Temple's inequality for a lattice exciton on a graph of eight sites and 16 bonds

The bonds ⟨ij⟩ are 1–2, 1–3, 1–4, 2–3, 2–4, 3–4, 3–5, 3–6, 4–5, 4–6, 5–6, 5–7, 5–8, 6–7, 6–8, 7–8. An electron hops with amplitude −t and a hole with −t′. They have energy U on the same site and V on bonded sites. Enclose the lowest eigenvalue E₀ for
  (a) t = 3; t′ = 3; U = −2; V = −1
  (b) t = 2 on 1–2, 3–5, 3–6, 4–5, 4–6, 7–8 and 1 elsewhere; t′ = 1 on 1–2, 3–4, 5–6, 7–8 and 2 elsewhere; U = −12; V = −2

Bounds on energies and overlaps are rounded outwards (lower ones down, upper ones up). Percentages come from the rounded numbers as printed.

(a) Let ψ depend on the particles' sites, in the order named. No off-diagonal element is positive, so by Perron–Frobenius some ground state is nonnegative and has every symmetry. Up to the site permutations (1 7 2 8)(3 5 4 6), (1 2) and (3 4), the amplitudes (with their weights) are ψ₁ on [1,1] (4), ψ₂ on [1,2] (4), ψ₃ on [1,3] (8), ψ₄ on [1,5] (8), ψ₅ on [1,7] (8), ψ₆ on [3,1] (8), ψ₇ on [3,3] (4), ψ₈ on [3,4] (4), ψ₉ on [3,5] (8), ψ₁₀ on [3,7] (8). The weight w counts the configurations that share an amplitude. H is symmetric for the squared norm Σ wψ², and ⟨H⟩ = Σ wψ(Hψ)/Σ wψ². On the amplitudes, H acts as
  (Hψ)₁ = −2ψ₁ − 6ψ₂ − 6ψ₃ − 6ψ₆
  (Hψ)₂ = −6ψ₁ − ψ₂ − 6ψ₃ − 6ψ₆
  (Hψ)₃ = −3ψ₁ − 3ψ₂ − 7ψ₃ − 6ψ₄ − 3ψ₇ − 3ψ₈
  (Hψ)₄ = −6ψ₃ − 6ψ₄ − 6ψ₅ − 6ψ₉
  (Hψ)₅ = −6ψ₄ − 6ψ₅ − 6ψ₁₀
  (Hψ)₆ = −3ψ₁ − 3ψ₂ − 7ψ₆ − 3ψ₇ − 3ψ₈ − 6ψ₁₀
  (Hψ)₇ = −6ψ₃ − 6ψ₆ − 2ψ₇ − 6ψ₈ − 12ψ₉
  (Hψ)₈ = −6ψ₃ − 6ψ₆ − 6ψ₇ − ψ₈ − 12ψ₉
  (Hψ)₉ = −6ψ₄ − 6ψ₇ − 6ψ₈ − 7ψ₉ − 6ψ₁₀
  (Hψ)₁₀ = −6ψ₅ − 6ψ₆ − 6ψ₉ − 6ψ₁₀

Delete row and column 9. What is left maps (5, 5, 5, 3, 3, 5, 5, 5, 3) to (−100, −95, −113, −66, −54, −113, −100, −95, −66), so none of its levels is below the smallest entry-by-entry ratio of the second vector to the first (Barta). By interlacing, the second level of these equations is at least β = −113/5. Then ⟨(H − E₀)(H − β)⟩ ≥ 0 gives E₀ ≥ ⟨H⟩ − σ²/(β − ⟨H⟩), for a state of variance σ² with ⟨H⟩ < β (Temple), while E₀ ≤ ⟨H⟩.

ψ = (1, 1, 2, 2, 1, 2, 3, 3, 3, 2) has Hψ = (−32, −31, −50, −48, −30, −50, −84, −81, −81, −48), and
  ⟨ψ|ψ⟩ = 4 + 4 + 32 + 32 + 8 + 32 + 36 + 36 + 72 + 32 = 288
  ⟨ψ|Hψ⟩ = −128 − 124 − 800 − 768 − 240 − 800 − 1008 − 972 − 1944 − 768 = −7552
  ⟨Hψ|Hψ⟩ = 4096 + 3844 + 20000 + 18432 + 7200 + 20000 + 28224 + 26244 + 52488 + 18432 = 198960
So ⟨H⟩ = −7552/288 = −236/9 ≤ −26.2222 and σ² = 198960/288 − (7552/288)² ≈ 3.2284. In terms of the three sums, Temple's bound is (β⟨ψ|Hψ⟩ − ⟨Hψ|Hψ⟩)/(β⟨ψ|ψ⟩ − ⟨ψ|Hψ⟩), so E₀ ≥ [−(113/5)·(−7552) − 198960]/[−(113/5)·288 + 7552] = −8839/326 ≥ −27.1135.

ψ = (6, 6, 9, 8, 5, 9, 15, 15, 14, 8) has Hψ = (−156, −150, −237, −216, −126, −237, −396, −381, −374, −216), and
  ⟨ψ|ψ⟩ = 144 + 144 + 648 + 512 + 200 + 648 + 900 + 900 + 1568 + 512 = 6176
  ⟨ψ|Hψ⟩ = −3744 − 3600 − 17064 − 13824 − 5040 − 17064 − 23760 − 22860 − 41888 − 13824 = −162668
  ⟨Hψ|Hψ⟩ = 97344 + 90000 + 449352 + 373248 + 127008 + 449352 + 627264 + 580644 + 1119008 + 373248 = 4286468
So ⟨H⟩ = −162668/6176 ≤ −26.3387 and σ² = 4286468/6176 − (162668/6176)² ≈ 0.3237. Then E₀ ≥ [−(113/5)·(−162668) − 4286468]/[−(113/5)·6176 + 162668] ≥ −26.4254. This state's squared overlap with the ground state is at least (β − ⟨H⟩)/(β − E₀) (Eckart), and so by the lower bound at least 0.977.

Hence −26.4254 ≤ E₀ ≤ −26.3387, a gap of 0.36% of the trial energy's depth below the best unsymmetrized configuration (at −2). Numerically (uncertified) E₀ ≈ −26.3522, so the lower bound has 84% of the slack.

(b) Now
  (Hψ)₁ = −12ψ₁ − 3ψ₂ − 4ψ₃ − 2ψ₆
  (Hψ)₂ = −3ψ₁ − 2ψ₂ − 4ψ₃ − 2ψ₆
  (Hψ)₃ = −2ψ₁ − 2ψ₂ − 5ψ₃ − 4ψ₄ − ψ₇ − ψ₈
  (Hψ)₄ = −4ψ₃ − 3ψ₄ − 4ψ₅ − 2ψ₉
  (Hψ)₅ = −4ψ₄ − 3ψ₅ − 2ψ₁₀
  (Hψ)₆ = −ψ₁ − ψ₂ − 4ψ₆ − 2ψ₇ − 2ψ₈ − 4ψ₁₀
  (Hψ)₇ = −2ψ₃ − 4ψ₆ − 12ψ₇ − 2ψ₈ − 8ψ₉
  (Hψ)₈ = −2ψ₃ − 4ψ₆ − 2ψ₇ − 2ψ₈ − 8ψ₉
  (Hψ)₉ = −2ψ₄ − 4ψ₇ − 4ψ₈ − 4ψ₉ − 4ψ₁₀
  (Hψ)₁₀ = −2ψ₅ − 4ψ₆ − 4ψ₉ − 2ψ₁₀

Delete row and column 9. What is left maps (4, 2, 2, 1, 1, 2, 4, 2, 1) to (−66, −28, −32, −15, −9, −30, −64, −24, −12), so β = −33/2.

ψ = (1, 1, 1, 1, 0, 1, 4, 2, 2, 1) has Hψ = (−21, −11, −19, −11, −6, −22, −74, −34, −38, −14), and
  ⟨ψ|ψ⟩ = 4 + 4 + 8 + 8 + 8 + 64 + 16 + 32 + 8 = 152
  ⟨ψ|Hψ⟩ = −84 − 44 − 152 − 88 − 176 − 1184 − 272 − 608 − 112 = −2720
  ⟨Hψ|Hψ⟩ = 1764 + 484 + 2888 + 968 + 288 + 3872 + 21904 + 4624 + 11552 + 1568 = 49912
So ⟨H⟩ = −2720/152 = −340/19 ≤ −17.8947 and σ² = 49912/152 − (2720/152)² ≈ 8.1468. Then E₀ ≥ [−(33/2)·(−2720) − 49912]/[−(33/2)·152 + 2720] = −1258/53 ≥ −23.7359.

ψ = (4, 2, 3, 2, 1, 4, 15, 7, 7, 3) has Hψ = (−74, −36, −57, −36, −17, −78, −272, −122, −132, −52), and
  ⟨ψ|ψ⟩ = 64 + 16 + 72 + 32 + 8 + 128 + 900 + 196 + 392 + 72 = 1880
  ⟨ψ|Hψ⟩ = −1184 − 288 − 1368 − 576 − 136 − 2496 − 16320 − 3416 − 7392 − 1248 = −34424
  ⟨Hψ|Hψ⟩ = 21904 + 5184 + 25992 + 10368 + 2312 + 48672 + 295936 + 59536 + 139392 + 21632 = 630928
So ⟨H⟩ = −34424/1880 = −4303/235 ≤ −18.3106 and σ² = 630928/1880 − (34424/1880)² ≈ 0.3205. Then E₀ ≥ [−(33/2)·(−34424) − 630928]/[−(33/2)·1880 + 34424] ≥ −18.4877. This state's squared overlap with the ground state is at least 0.910.

Hence −18.4877 ≤ E₀ ≤ −18.3106, a gap of 2.8% of the trial energy's depth below the best unsymmetrized configuration (at −12). Numerically E₀ ≈ −18.3262, so the lower bound has 91% of the slack.